Density-matrix bounds for quartet NiS⁺ as its bond stretches, (11e, 8o)

The bond length is set to r = 1.7, 2.02, 2.4, 2.9 and 3.4 Å. At each point H is the Coulomb Hamiltonian of 11 electrons in the 8 natural orbitals of a ⁴A₁ CASSCF/cc-pVDZ solution, with 16 inner orbitals (10 a₁, 3 b₁, 3 b₂) kept full. This finite model is defined by its integrals in double precision, and its lower bounds say nothing about the continuum.

Orbitals at 2.02 Å (C2v labels; main atomic weights):
1 (a₁): σ; S 3p 83%, Ni 4s 13%
2 (a₁): Ni 3dσ
3 (b₁), 4 (b₂): π; Ni 3d 70%, S 3p 29%
5 (b₁), 6 (b₂): π*; S 3p 69%, Ni 3d 29%
7 (a₂): Ni 3dδ
8 (a₁): σ*; Ni 4s 66%, S 3p 13%, non-valence 18%

E(r) is H's lowest quartet eigenvalue, in millihartree (mEh) from −1904.025 hartree. The correlation energy will mean its depth below Φ, the high-spin determinant of these orbitals with most weight in that state (or the lowest, where none has any). How do the lower bounds hold up along this path, and what do they prove about its shape?

Energy bounds are rounded outwards (lower ones down, upper ones up). The gaps and percentages that follow come from the printed numbers, and are rounded up where marked ≤.

⟨H⟩ is linear in the one- and two-electron density matrices (the moments), so its minimum under conditions that every state obeys is a lower bound, here certified in interval arithmetic. The minimizing moments are called the optimum. With annihilators a, occupations n = a†a and their total N, ⟨B†B⟩ ≥ 0 for any linear combination B of monomials aa (D), a†a† (Q) or a†a (G). For aaa (T1) or a†aa (T2), the three-electron terms cancel in ⟨B†B + BB†⟩ ≥ 0. With S_z = S = 3/2, the sum rules are ⟨X(N↑ − 7)⟩ = ⟨X(N↓ − 4)⟩ = ⟨XS₊⟩ = 0 for X = 1 or a†a.

Full CI gives the trial state Ψ (⁴A₁), which is numerically exact, so the gaps below are the lower bounds' own slack.
r | natural occupations | weight of Φ | correlation energy | E ≤
1.7 Å | 1.99 1.95 1.93 1.93 1.07 1.07 1.02 0.04 | 0.90 | 86.1 | −28.599
2.02 Å | 1.97 1.89 1.83 1.83 1.17 1.17 1.08 0.06 | 0.77 | 117 | −116.947
2.4 Å | 1.91 1.80 1.66 1.66 1.34 1.34 1.19 0.11 | 0.54 | 186 | −114.309
2.9 Å | 1.99 1.81 1.81 1.63 1.19 1.19 1.01 0.37 | 0.60 | 67.5 | −92.25
3.4 Å | 2.00 2.00 2.00 1.00 1.00 1.00 1.00 1.00 | < 0.01 | 81.0 | −96.710
At 2.4 Å and 3.4 Å, Φ is a poor reference. It may lie well above the Hartree–Fock determinant, which would make the relative gaps there look smaller.

Lower bounds, with each gap as a share of the correlation energy:
r | DQ | DQG | DQG+T1 | DQG+T1+T2
1.7 Å | −596 (659%) | −36.05 (8.7%) | −31.67 (3.6%) | −28.845 (0.29%)
2.02 Å | −922 (688%) | −129.74 (11%) | −121.42 (3.8%) | −117.522 (0.49%)
2.4 Å | −1191 (579%) | −128.46 (7.6%) | −118.80 (2.4%) | −115.393 (0.58%)
2.9 Å | −1350 (1863%) | −102.98 (16%) | −98.17 (8.8%) | −95.85 (5.3%)
3.4 Å | −1337 (1531%) | −97.064 (0.44%) | −96.749 (0.048%) | −96.712 (≤ 0.0025%)
mean seconds | 0.2 | 0.5 | 1 | 6.9

Next is the DQG optimum, uncertified. An eigenvalue is the least value of a condition's mean square over B with coefficients of norm 1 (– if above −10⁻⁵). At 2.02 Å, 2.4 Å and 2.9 Å another quartet is so close that the optimum may resemble a mixture of states.
r | DQG gap | largest difference from Ψ's occupations | T1 eigenvalue | T2 eigenvalue | gap closed by T1
1.7 Å | 7.451 | 0.051 | −0.023 | −0.037 | 59%
2.02 Å | 12.793 | 0.10 | −0.065 | −0.067 | 65%
2.4 Å | 14.151 | 0.075 | −0.11 | −0.11 | 68%
2.9 Å | 10.73 | 0.32 | −0.067 | −0.080 | 45%
3.4 Å | 0.354 | 0.018 | −0.0062 | −0.0056 | 89%

At 2.02 Å, Ψ has the leading weights |22221110⟩ 0.769, |22112210⟩ 0.102, |21212120⟩ 0.036 (digits are occupations of that point's natural orbitals, in order). The DQG optimum violates T1, for example on orbitals 2 [Ni 3dσ], 3, 4 [π], 5 [π*] and 7 [Ni 3dδ]. Take B₁ = a₄↓a₃↓a₂↓ and B₂ = a₇↓a₅↓a₃↓ (braces are anticommutators).
rounded mean of | Ψ | DQG
{B₁†, B₁} = n₂↓n₃↓n₄↓ + (1−n₂↓)(1−n₃↓)(1−n₄↓) = 1 − n₂↓ − n₃↓ − n₄↓ + n₂↓n₃↓ + n₂↓n₄↓ + n₃↓n₄↓ | 0.777 | 0.762
{B₂†, B₂} = n₃↓n₅↓n₇↓ + (1−n₃↓)(1−n₅↓)(1−n₇↓) | 0.038 | 0.025
{B₁†, B₂} = −[n₃↓ + (1−n₃↓)]a†₂↓a†₄↓a₇↓a₅↓ = −a†₂↓a†₄↓a₇↓a₅↓ | −0.167 | −0.189
In the last column the cross term's size exceeds the Cauchy–Schwarz limit √(0.762×0.025) = 0.138. For B = B₁ + 3B₂, ⟨B†B + BB†⟩ = 0.762 + 9×0.025 − 6×0.189 = −0.147, against 0.117 in Ψ. Alone, this 2×2 block gives E ≥ −129.67, closing 0.5% of the gap.

That optimum also violates T2, for example on orbitals 2 [Ni 3dσ], 3, 4 [π], 5 [π*] and 7 [Ni 3dδ]. Take B₁ = a†₇↓a₄↓a₃↓ and B₂ = a†₂↓a₅↓a₃↓.
rounded mean of | Ψ | DQG
{B₁†, B₁} = n₃↓n₄↓(1−n₇↓) + (1−n₃↓)(1−n₄↓)n₇↓ = n₇↓ + n₃↓n₄↓ − n₃↓n₇↓ − n₄↓n₇↓ | 0.779 | 0.801
{B₂†, B₂} = (1−n₂↓)n₃↓n₅↓ + n₂↓(1−n₃↓)(1−n₅↓) | 0.038 | 0.024
{B₁†, B₂} = [n₃↓ + (1−n₃↓)]a†₂↓a†₄↓a₇↓a₅↓ = a†₂↓a†₄↓a₇↓a₅↓ | 0.167 | 0.189
In the last column the cross term's size exceeds the Cauchy–Schwarz limit √(0.801×0.024) = 0.139. For B = B₁ − 3B₂, ⟨B†B + BB†⟩ = 0.801 + 9×0.024 − 6×0.189 = −0.117, against 0.119 in Ψ. Alone, this 2×2 block gives E ≥ −129.70, closing 0.3% of the gap.

At 2.4 Å, where the DQG gap is largest in mEh, Ψ has the leading weights |22221110⟩ 0.537, |22112210⟩ 0.215, |21121220⟩ 0.089. The DQG optimum violates T1, for example on orbitals 2 [Ni 3dσ], 3, 4 [π], 6 [π*] and 7 [Ni 3dδ]. Take B₁ = a₄↓a₃↓a₂↓ and B₂ = a₇↓a₆↓a₄↓.
rounded mean of | Ψ | DQG
{B₁†, B₁} = n₂↓n₃↓n₄↓ + (1−n₂↓)(1−n₃↓)(1−n₄↓) = 1 − n₂↓ − n₃↓ − n₄↓ + n₂↓n₃↓ + n₂↓n₄↓ + n₃↓n₄↓ | 0.559 | 0.640
{B₂†, B₂} = n₄↓n₆↓n₇↓ + (1−n₄↓)(1−n₆↓)(1−n₇↓) | 0.094 | 0.029
{B₁†, B₂} = [n₄↓ + (1−n₄↓)]a†₂↓a†₃↓a₇↓a₆↓ = a†₂↓a†₃↓a₇↓a₆↓ | 0.226 | 0.237
In the last column the cross term's size exceeds the Cauchy–Schwarz limit √(0.640×0.029) = 0.136. For B = B₁ − 2B₂, ⟨B†B + BB†⟩ = 0.640 + 4×0.029 − 4×0.237 = −0.192, against 0.031 in Ψ. Alone, this 2×2 block gives E ≥ −128.36, closing 0.7% of the gap.

That optimum also violates T2, for example on orbitals 2 [Ni 3dσ], 3, 4 [π], 5 [π*] and 7 [Ni 3dδ]. Take B₁ = a†₇↓a₄↓a₃↓ and B₂ = a†₂↓a₅↓a₃↓.
rounded mean of | Ψ | DQG
{B₁†, B₁} = n₃↓n₄↓(1−n₇↓) + (1−n₃↓)(1−n₄↓)n₇↓ = n₇↓ + n₃↓n₄↓ − n₃↓n₇↓ − n₄↓n₇↓ | 0.560 | 0.719
{B₂†, B₂} = (1−n₂↓)n₃↓n₅↓ + n₂↓(1−n₃↓)(1−n₅↓) | 0.094 | 0.038
{B₁†, B₂} = [n₃↓ + (1−n₃↓)]a†₂↓a†₄↓a₇↓a₅↓ = a†₂↓a†₄↓a₇↓a₅↓ | −0.226 | −0.237
In the last column the cross term's size exceeds the Cauchy–Schwarz limit √(0.719×0.038) = 0.165. For B = B₁ + 3B₂, ⟨B†B + BB†⟩ = 0.719 + 9×0.038 − 6×0.237 = −0.361, against 0.050 in Ψ. Alone, this 2×2 block gives E ≥ −128.43, closing 0.2% of the gap.

At 3.4 Å, Ψ has the leading weights |22211111⟩ 0.999, |22121111⟩ 0.00095. The DQG optimum violates T1, for example on orbitals 6 [Ni 3dδ] and 8 [Ni 3dσ]. For B = a₈↓a₆↓a₆↑, {B†, B} = n₆↑n₆↓n₈↓ + (1−n₆↑)(1−n₆↓)(1−n₈↓) = 1 − n₆↑ − n₆↓ − n₈↓ + n₆↑n₆↓ + n₆↑n₈↓ + n₆↓n₈↓ has the rounded mean 0.000 in Ψ, but −0.005 in that optimum. Alone, this inequality, the better of two tried, gives E ≥ −96.977, closing 25% of the gap.

One point's lower bound and another's upper bound enclose E(3.4 Å) − E(2.02 Å), which the trial energies put at 20.237.
conditions | at least | at most | width over that
DQG | −97.064 − (−116.947) = 19.883 | −96.710 − (−129.74) = 33.03 | 65%
DQG+T1 | −96.749 − (−116.947) = 20.198 | −96.710 − (−121.42) = 24.71 | 22%
DQG+T1+T2 | −96.712 − (−116.947) = 20.235 | −96.710 − (−117.522) = 20.812 | 2.9%
DQG+T1+T2 proves that 2.02 Å is the lowest of these points in this orbital space, whereas DQG+T1 cannot rule out 2.4 Å.